The ground-state spin of Cr₁₂ as a polyhedron of 4 triangles, 4 pentagons and 1 hexagon

All 12 sites are Cr³⁺ (s = 3/2). H = Σ J Sᵢ·Sⱼ over 19 bonds (model values, cm⁻¹):
J = 16 on 1–2, 1–3, 1–6, 2–3, 4–5, 5–6, 5–7, 6–8, 7–8, 7–12, 8–9, 10–11, 10–12, 11–12
J = 8 on 2–9, 3–4, 4–11, 6–7, 9–10
Without diagonalizing, which total spin from 0 to 18 has the least energy E(S)? M is the total Sᶻ.

Bounds are rounded outwards (lower ones down, upper ones up). Differences and the percentage come from the printed bounds.

Lieb–Mattis fails on the loop 1–2–3–1, with its 3 antiferromagnetic bonds. A best collinear state turns 2, 4, 6, 7, 10 down and frustrates 1–3, 6–7, 8–9, 11–12, for an energy −594 + 2×126 = −342 and |M| = 3. Others tie with it at |M| = 0. A matrix-product state certifies E(0) ≤ −503.63. Any sector with a lower bound above that is out.

Split H − 56M into solvable pieces, whose minima add up to a lower bound. S(A) sums the spins on the sites A, and a ⊗ b → c gives the sizes of two spins and of their sum. M′ is a piece's own M:
  16 S₁·S₆ − 16M′ is least at 3/2 ⊗ 3/2 → 0: 16×(−3.75) − 16×0 = −60; likewise S₇·S₁₂
  8 S₂·S₉ − 16M′ is least at 3/2 ⊗ 3/2 → 1: 8×(−2.75) − 16×1 = −38; likewise S₃·S₄, S₄·S₁₁ and S₉·S₁₀
  16 S₄·S₅ − 24M′ is least at 3/2 ⊗ 3/2 → 1: 16×(−2.75) − 24×1 = −68; likewise S₈·S₉
  8 S(1,2,3)² − 40M′ is least at spin 3/2: 8×3.75 − 40×(3/2) = −30; likewise S(10,11,12)²
  2 S(5,6,7)² − 8M′ is least at spin 3/2: 2×3.75 − 8×(3/2) = −4.5; likewise S(6,7,8)²
  12 S(5,8)·S(6,7) − 24M′ is least at 3 ⊗ 3 → 1: 12×(−11) − 24×1 = −156
Bonds in several pieces get their full J: 12 + 4 = 16 on 5–6; 2×4 = 8 on 6–7 (and bonds equivalent by symmetry). The pieces' fields total 40 + 16 = 56 on 1, 2, 3, 10, 11, 12; 24 + 2×16 = 56 on 4, 9; 2×24 + 8 = 56 on 5, 8; 24 + 16 + 2×8 = 56 on 6, 7. Subtract the squares' s(s+1) terms, 225. The sum is −2×60 − 4×38 − 2×68 − 2×30 − 2×4.5 − 156 − 225 = −858, so at M = S, E(S) ≥ −858 + 56S. That reaches −503.63 at S ≈ 6.33, and excludes S ≥ 7.

A moment bound minimizes ⟨H⟩ requiring only ⟨O†O⟩ ≥ 0 for spin polynomials O of a given degree (at degree 3, scalars and vectors on connected sites), and that S² acts as S(S+1) in the moments used. Optimality adds two facts about a sector's lowest state: ⟨[H, Sᵢ·Sⱼ×Sₖ]⟩ = 0, and ⟨[O, [H, O]]⟩ ≥ 0 for O = Σ c Sᵢ·Sⱼ. Certified bounds on E(S) (costs are for S = 0), with a dash where one wasn't run:
S | multiplets | degree 1 (23 moments, <0.1 s) ≥ | degree 2 (630, 0.7 s) ≥ | + optimality (630, 1 s) ≥ | + degree 3 (2774, 11 s) ≥ | trial ≤
0 | 52,844 | −658.52 | −518.21 | −515.63 | −508.27 | −503.63
1 | 149,226 | −656.25 | −514.40 | −511.88 | −504.91 | −500.36
2 | 220,286 | −645.15 | −503.82 | −501.28 | – | –
3 | 256,816 | −628.00 | −486.42 | – | – | –
4 | 258,192 | −605.04 | −462.22 | – | – | –
5 | 231,308 | −576.25 | −431.23 | – | – | –
6 | 187,396 | −541.60 | −393.63 | – | – | –
The spins not listed are already excluded.

Degree 1 removes none; degree 2 removes S = 3 to 6; optimality removes S = 2; degree 3 removes none. E(0) is enclosed to 4.64 cm⁻¹ (0.92% of 503.63). The bounds don't decide between S = 0 and 1. The trial energy for S = 1 is 3.27 cm⁻¹ above that for 0, and E(1) is enclosed to 4.55.

Uncertified, symmetrized ⟨Sᵢ·Sⱼ⟩ at S = 0 in the last relaxation (trial state in brackets), for one bond of each symmetry class: −1.00 (−0.99) on 1–2, −2.81 (−2.77) on 1–6, −2.53 (−2.51) on 2–3, −2.04 (−2.03) on 2–9, −2.26 (−2.15) on 4–5, −2.34 (−2.38) on 5–6, 1.71 (1.81) on 6–7.